One electron on the bare nuclei of C₅H₆O (SMILES C#CC(C)C=O)

The 12 nuclei of C₅H₆O are fixed by this idealized Z-matrix, in bohr and degrees:
C1
C2 C1 2.25
C3 C2 2.8 C1 180
C4 C3 2.9 C2 111
C5 C3 2.85 C2 110 C4 −125
O6 C5 2.3 C3 125 C2 135
H7 C1 2 C2 180
H8 C3 2.05 C2 109 C4 120
H9 C4 2.05 C3 111 C2 60
H10 C4 2.05 C3 111 C2 −60
H11 C4 2.05 C3 111 C2 180
H12 C5 2.1 C3 115 C2 −50
One nonrelativistic electron in ℝ³ has H = −½Δ − Σ Zᵢ/rᵢ in atomic units. We enclose the deepest levels of this ion, C₅H₆O⁴³⁺.

Bounds are rounded outwards (lower ones down, upper ones up). Percentages come from the printed numbers.

Near a nucleus Z, the other 11 attract by Φ + U₁ + U₂ + …, where the multipole Uₗ has the angular mean square (Mₗrˡ)²/(2l+1), so M₁ is the field. Its 1s level should be near e = −Z²/2 − Φ. Distances are shown rounded, but all sums use them unrounded.
C1: Φ = 6/2.25 + 6/5.05 + 6/6.66 + 6/6.59 + 8/8.57 + 1/2 + 1/6.04 + 2×1/6.82 + 1/8.58 + 1/6.66 ≈ 7.824, so e ≈ −25.824. The fields, 1.2 from C2, 0.25 from H7, 0.24 from C3, 0.14 from C5 and 7 more, combine to M₁ = 1.61; M₂ = 0.748 and M₃ = 0.186.
C2: Φ = 6/2.25 + 6/2.8 + 6/4.70 + 6/4.63 + 8/6.62 + 1/4.25 + 1/3.97 + 2×1/5.20 + 1/6.48 + 1/5.11 ≈ 9.814, so e ≈ −27.814. The fields, 1.2 from C1, 0.77 from C3, 0.28 from C5, 0.27 from C4 and 7 more, combine to M₁ = 0.357; M₂ = 0.903 and M₃ = 0.136.
C3: Φ = 6/5.05 + 6/2.8 + 6/2.9 + 6/2.85 + 8/4.58 + 1/7.05 + 1/2.05 + 3×1/4.11 + 1/4.19 ≈ 10.852, so e ≈ −28.852. The fields, 0.77 from C2, 0.74 from C5, 0.71 from C4, 0.38 from O6 and 7 more, combine to M₁ = 0.745; M₂ = 0.231 and M₃ = 0.266.
C4: Φ = 6/6.66 + 6/4.70 + 6/2.9 + 6/4.78 + 8/5.35 + 1/8.53 + 1/4.06 + 3×1/2.05 + 1/6.66 ≈ 8.975, so e ≈ −26.975. The fields, 0.71 from C3, 0.28 from O6, 0.27 from C2, 0.26 from C5 and 7 more, combine to M₁ = 1.26; M₂ = 0.226 and M₃ = 0.188.
C5: Φ = 6/6.59 + 6/4.63 + 6/2.85 + 6/4.78 + 8/2.3 + 1/8.46 + 1/3.93 + 1/6.55 + 1/5.33 + 1/5.22 + 1/2.1 ≈ 10.427, so e ≈ −28.427. The fields, 1.5 from O6, 0.74 from C3, 0.28 from C2, 0.26 from C4 and 7 more, combine to M₁ = 1.15; M₂ = 0.731 and M₃ = 0.361.
O6: Φ = 6/8.57 + 6/6.62 + 6/4.58 + 6/5.35 + 6/2.3 + 1/10.4 + 1/5.65 + 1/7.36 + 1/5.51 + 1/5.11 + 1/3.81 ≈ 7.697, so e ≈ −39.697. The fields, 1.1 from C5, 0.29 from C3, 0.21 from C4, 0.14 from C2 and 7 more, combine to M₁ = 1.85; M₂ = 0.565 and M₃ = 0.219.

Cutting space into disjoint balls and their exterior, with Neumann conditions, lowers every level. For a nucleus alone in a ball of radius d, the slopes of hydrogen's regular s and p solutions at Zd give floors, in units of Z²: O (d = 1) has its first two levels above −0.501×64 and −0.159×64; C (d = 0.9) has its first two levels above −0.504×36 and −0.183×36; H (d = 0.6) has no level under −2.557. In C3's ball the others attract by at most Σ Z/(distance − 0.9) ≈ 6/4.15 + 6/1.9 + 6/2 + 6/1.95 + 8/3.68 + 1/6.15 + 1/1.15 + 3×1/3.21 + 1/3.29, which rounds up to 15.2. The exterior's potential is harmonic, so it is lowest on some ball's surface. For each ball, here are that attraction, the floors under its first two levels, and the floor under the potential on its surface.
ball | others | first | second | surface
C1 | 10.8 | −29.0 | −17.4 | −17.5
C2 | 13.7 | −31.9 | −20.3 | −20.4
C3 | 15.2 | −33.4 | −21.8 | −21.9
C4 | 12.2 | −30.4 | −18.8 | −18.9
C5 | 15.0 | −33.2 | −21.6 | −21.7
O6 | 10.9 | −43.0 | −21.1 | −18.9
H8 (the worst H) | 13.2 | −15.8 | – | −14.9
So at most 6 levels lie under ρ = −21.9, set by C3's surface, and the ground energy is at least −43, against −968 for the united atom.

With that count, Temple's lower bound lies about σ²/(−21.9 − e) under the energy of a trial function with variance σ². A plain 1s has σ² ≈ M₁²/Z² + 9M₂²/2Z⁴ + 45M₃²/Z⁶. The factor 1 + Σ Uₗ(1/(lZ²) + r/((l+1)Z)), over l ≤ L, cancels those multipoles and gains about 9M₁²/4Z⁴ + 15M₂²/2Z⁶ + 525M₃²/8Z⁸.
C1: σ² ≈ 1.61²/36 + 0.748²/288 + 0.186²/1037 ≈ 0.074, and with every remainder bounded it is at most 0.075, costing 0.075/3.92 = 0.019. Polarizing gains 0.0045 + 9.0×10⁻⁵ + 1.4×10⁻⁶, and leaves σ² ≤ 0.0031, 0.00034, 0.00027 for L = 1, 2, 3.
C2: σ² ≈ 0.357²/36 + 0.903²/288 + 0.136²/1037 ≈ 0.0064, and with every remainder bounded it is at most 0.0066, costing 0.0066/5.91 = 0.0011. Polarizing gains 0.00022 + 0.00013 + 7.2×10⁻⁷, and leaves σ² ≤ 0.0030, 4.3×10⁻⁵, 2.8×10⁻⁵ for L = 1, 2, 3.
C3: σ² ≈ 0.745²/36 + 0.231²/288 + 0.266²/1037 ≈ 0.016, and with every remainder bounded it is at most 0.016, costing 0.016/6.95 = 0.0023. Polarizing gains 0.00096 + 8.6×10⁻⁶ + 2.8×10⁻⁶, and leaves σ² ≤ 0.00026, 9.7×10⁻⁵, 1.5×10⁻⁵ for L = 1, 2, 3.
C4: σ² ≈ 1.26²/36 + 0.226²/288 + 0.188²/1037 ≈ 0.044, and with every remainder bounded it is at most 0.045, costing 0.045/5.08 = 0.0089. Polarizing gains 0.0028 + 8.2×10⁻⁶ + 1.4×10⁻⁶, and leaves σ² ≤ 0.00045, 0.00013, 8.3×10⁻⁵ for L = 1, 2, 3.
C5: σ² ≈ 1.15²/36 + 0.731²/288 + 0.361²/1037 ≈ 0.039, and with every remainder bounded it is at most 0.039, costing 0.039/6.53 = 0.0060. Polarizing gains 0.0023 + 8.6×10⁻⁵ + 5.1×10⁻⁶, and leaves σ² ≤ 0.0022, 0.00027, 8.6×10⁻⁵ for L = 1, 2, 3.
O6: σ² ≈ 1.85²/64 + 0.565²/910 + 0.219²/5825 ≈ 0.054, and with every remainder bounded it is at most 0.054, costing 0.054/17.8 = 0.0030. Polarizing gains 0.0019 + 9.1×10⁻⁶ + 1.9×10⁻⁷, and leaves σ² ≤ 0.00052, 4.2×10⁻⁵, 3.0×10⁻⁵ for L = 1, 2, 3.

Lehmann's method treats the 6 functions together: if (H−λ)(H−ρ) is negative on the span of m of them, m levels lie between λ and ρ. Terms between sites are bounded by Cauchy–Schwarz. This and Ritz's upper bounds take 0.9 s of interval arithmetic. The table has each level's enclosure without polarization, its widths before rounding as L grows, and the best enclosure.
level | near | L=0 | widths at L=1, 2, 3 | best | width/Φ
1 | O6 | [−39.7003, −39.6971] | 3×10⁻⁵, 2×10⁻⁶, 1×10⁻⁶ | [−39.699100, −39.699098] | 3×10⁻⁵%
2 | C3 | [−28.8545, −28.8521] | 4×10⁻⁵, 1×10⁻⁵, 3×10⁻⁶ | [−28.853157, −28.853153] | 4×10⁻⁵%
3 | C5 | [−28.4326, −28.4265] | 0.0003, 4×10⁻⁵, 1×10⁻⁵ | [−28.42898, −28.42896] | 0.0002%
4 | C2 | [−27.8152, −27.8140] | 0.0005, 9×10⁻⁶, 7×10⁻⁶ | [−27.814393, −27.814385] | 8×10⁻⁵%
5 | C4 | [−26.9838, −26.9748] | 9×10⁻⁵, 2×10⁻⁵, 2×10⁻⁵ | [−26.97769, −26.97766] | 0.0003%
6 | C1 | [−25.844, −25.824] | 0.0008, 9×10⁻⁵, 7×10⁻⁵ | [−25.82875, −25.82867] | 0.001%

The C levels spread over at least 3.02, from C3 up to C1. To more digits C1's e is in [−25.8240131, −25.8240130], so level 6 lies between 0.00465 and 0.00474 below it. The balls' −43 was 8.3% too low.